Bounds on ground-state correlations in the extended Hubbard model on the triangular lattice at n = 1

Spin-½ electrons move on an infinite two-dimensional lattice. The bond vectors, in the lattice basis, are (1,0), (0,1), (1,1). Each site has six bonds.

  H = Σ_bonds [−t T_ij + V q_i q_j] + Σ_sites (U/2) q_i²,

with T_ij = Σ_σ (c†_iσ c_jσ + h.c.) and q_i = n_i − 1. Here t = 1, V = 1 and U = 2. There is n = 1 electron per site, and e is the ground-state energy per site. What can be proved about ⟨q(00)²⟩ and ⟨T(00,01)⟩ and about other local means, in any ground state averaged over the translations and point symmetries of H? Sites are named by position, so 10 is the site at (1,0).

Bounds and proved ranges are rounded outwards (lower ends down, upper ends up), and a tiny safety margin can shift even round values. Percentages and ratios come from the printed numbers.

Averaging also over spin rotations changes none of the means bounded here. The state's expectation values (moments) have the given density, and obey four more kinds of constraint. Minimizing and maximizing a mean over all symmetric moments that do so is a semidefinite program, whose dual certifies the range.

Positivity: ⟨O†O⟩ ≥ 0 for every O on one bond, and for all linear combinations of the following. Operators are taken from windows: those of radius 0 to 3, counted in bonds, around the sites 00 01 10 11 hold 4, 14, 30 and 52 sites. The largest supplies c_i; b_i. That of radius 0 supplies S_i; {n_i, n_i²}; c_i c_i; c†_i c_j; c_i c_j; q_i c_j; S_i c_j; c†_i c_j c_j; S_i S_j; S_i c_l; q_i c_l; S_i b_j. Here a pair i, j is a bond; l is two bonds from i; b_iσ = (2n_i,−σ − 1)c_iσ; S is the spin. Adjoints and all spin components are included. Positivity is also imposed for all O on the sites 00 01 10 11. These involve 694 moments and give e ≥ −1.962.

Energy: a ground state lies below every trial state. Uncorrelated sites, filled at random so as to minimize just the on-site terms, have energy 0. A Hartree–Fock state with no appreciable local spins and about equal densities on all sites gives e ≤ −1.639. Separate strips holding 5/6 of the bonds, in matrix-product states of bond dimension 50, give e ≤ −1.371. So the moments' energy is held below −1.639.

Stationarity: ⟨[H, O]⟩ = 0 for every number-conserving O. A search among O of low degree gave no independent equations with no new moments.

Stability: the state is a ground state of H − μN for some chemical potential μ, so ⟨O†[H − μN, O]⟩ ≥ 0. This is imposed for linear combinations of one-site operators from the window of radius 0. Since μ is unknown, they have to conserve N. For Hermitian O it is the sum rule ⟨[O, [H, O]]⟩ ≥ 0:
  O = q(00) gives 6⟨T(00,01)⟩ ≥ 0.

The table has the proved ranges as constraints are added, and then as some are weakened again.
constraints | ⟨q(00)²⟩ | ⟨T(00,01)⟩ | seconds
single bonds and energy | 0.018 to 1.000 | −0.120 to 2.000 | <0.1
positivity and energy | 0.227 to 0.808 | 0.463 to 0.674 | 12
+ stationarity | 0.227 to 0.808 | 0.463 to 0.674 | 12
+ stability | 0.227 to 0.808 | 0.463 to 0.674 | 12
no energy ceiling | 0.000 to 1.000 | −0.001 to 0.674 | 9
no energy ceiling and no stability | 0.000 to 1.000 | −0.674 to 0.674 | 9
For ⟨q(00)²⟩, stationarity leaves the range as it is. With no ceiling it is 1.7 times as wide. For ⟨T(00,01)⟩, stationarity leaves the range as it is. With no ceiling it is 3.2 times as wide, and there stability cuts 50% of the range.

With all constraints, and P_ij = c†_i↑ c†_i↓ c_j↓ c_j↑ + h.c., the proved ranges are these, beside uncertified values.
mean | bonds apart | proved range | best trial state
⟨q(00)²⟩ | 0 | 0.227 to 0.808 | 0.500
⟨T(00,01)⟩ | 1 | 0.463 to 0.674 | 0.659
⟨T(01,10)⟩ | 2 | −0.374 to 0.155 | −0.237
⟨S(00)·S(01)⟩ | 1 | −0.169 to 0.060 | −0.041
⟨S(01)·S(10)⟩ | 2 | −0.349 to 0.145 | −0.005
⟨q(00) q(01)⟩ | 1 | −0.312 to −0.015 | −0.054
⟨q(01) q(10)⟩ | 2 | −0.312 to 0.585 | −0.007
⟨P(00,01)⟩ | 1 | −0.158 to 0.375 | 0.054

The sign of the spin correlation is left open for ⟨S(00)·S(01)⟩ and ⟨S(01)·S(10)⟩. The energy itself is known to 20% of the 1.639 gained over the uncorrelated sites: −1.962 ≤ e ≤ −1.639.